How low can the energy of P₄O₁₀ go?

140 nonrelativistic electrons move in the continuum among 14 fixed point nuclei: four of charge 15 and ten of charge 8. All Coulomb terms are included. E is the infimum of the ground-state energy, in hartrees, over all positions of the nuclei at which balls around them don't overlap, of radius 1.4 bohr for P and 1 bohr for O. Bound it by hand.

Final and intermediate bounds are rounded outwards (lower ones down, upper ones up), with the constant K rounded down. Gaps come from the printed bounds.

1. The united atom. Drop every repulsion, and give a nucleus of charge Z the share Z/140 of the kinetic energy. The Hamiltonian becomes an average of bare atoms of charge 140, whose shells fill as 2, 8, 18, 32, 50, 30:
E ≥ −9800·(2 + 8/4 + 18/9 + 32/16 + 50/25 + 30/36) = −318500/3 ≥ −106167.

2. The nearest nucleus. The potential is linear in each nuclear charge, so at worst each is 0 or 15. By Baxter's inequality the whole potential energy is at least −Σ 31/dᵢ, where dᵢ is electron i's distance from the nearest nucleus. The kinetic energy at density ρ is at least K∫ρ^(5/3) (Lieb–Thirring), with K = 2.23 (Frank, Hundertmark, Jex and Nam), and Kρ^(5/3) − Wρ ≥ −cW₊^(5/2) with c = 0.4(0.6/K)^(3/2). Here c ≤ 0.0559. For W = 31/d − 31/0.3, ∫W₊^(5/2) ≤ 14·(5π²/4)·31^(5/2)·√0.3 ≤ 506200, so
E ≥ −0.0559·506200 − 140·31/0.3 ≥ −42764.

3. Neutral balls. By Lieb and Oxford, Σ 1/rᵢⱼ averages at least the Hartree energy D less 1.68∫ρ^(4/3). Since 1.68ρ^(4/3) ≤ 0.22ρ^(5/3) + 0.84²ρ/0.22, that costs 0.84²·140/0.22 ≤ 449.1 and leaves K = 2.01, with c ≤ 0.0653. Replace D by its tangent at a set of spherical clouds, each of which screens one nucleus to W = Z(1 − r/R)²/r within a radius R that fits in its ball. By Newton's theorem the clouds' mutual energy cancels the nuclear repulsion. Each cloud's own energy is 2Z²/(3R), and ∫W^(5/2) = (2048π/693)Z^(5/2)√R.
P, with R = 0.69: 2·15²/(3·0.69) + 0.0653·(2048π/693)·15^(5/2)·√0.69 ≤ 656.3
O, with R = 0.85: 2·8²/(3·0.85) + 0.0653·(2048π/693)·8^(5/2)·√0.85 ≤ 151.4
So E ≥ −4·656.3 − 10·151.4 − 449.1 ≥ −4589.

4. Separate atoms as the trial state. For this bound, take the fillings 1s² 2p⁶ 2s² 3d⁵ and 1s² 2p⁶, which needn't be the atom's own. Average over determinants and drop exchange. By Newton's theorem each pair repels by at most ⟨1/r⟩ of its later member, so each subshell sees a point charge Z* and can be hydrogenic. Within a nodeless one there is a further factor 1 − C(4n, 2n)/16ⁿ, at most 5/8 for 1s, 0.73 for 2p and 0.78 for 3d. Some combination of hydrogenic 1s and 2s is orthogonal to the 1s already chosen, and serves as 2s with energy at most −Z*²/8.
P 1s²: Z* = 15 − 5/16 = 14.6875, energy −2·14.6875²/2 ≤ −215.7
P 2p⁶: Z* = 15 − 2 − 2.5·0.73 = 11.175, energy −6·11.175²/8 ≤ −93.6
P 2s²: Z* = 15 − 8 − 0.5 = 6.5, energy −2·6.5²/8 ≤ −10.5
P 3d⁵: Z* = 15 − 10 − 2·0.78 = 3.44, energy −5·3.44²/18 ≤ −3.2
O 1s²: Z* = 8 − 5/16 = 7.6875, energy −2·7.6875²/2 ≤ −59.09
O 2p⁶: Z* = 8 − 2 − 2.5·0.73 = 4.175, energy −6·4.175²/8 ≤ −13.07
Adding the atoms, E ≤ −4·323 − 10·72.16 ≤ −2013.

Result: −4589 ≤ E ≤ −2013. Relative to the trial state's total binding, 2013, the gaps are 5174% (united atom), 2024% (Baxter and Lieb–Thirring) and 128% (neutral balls).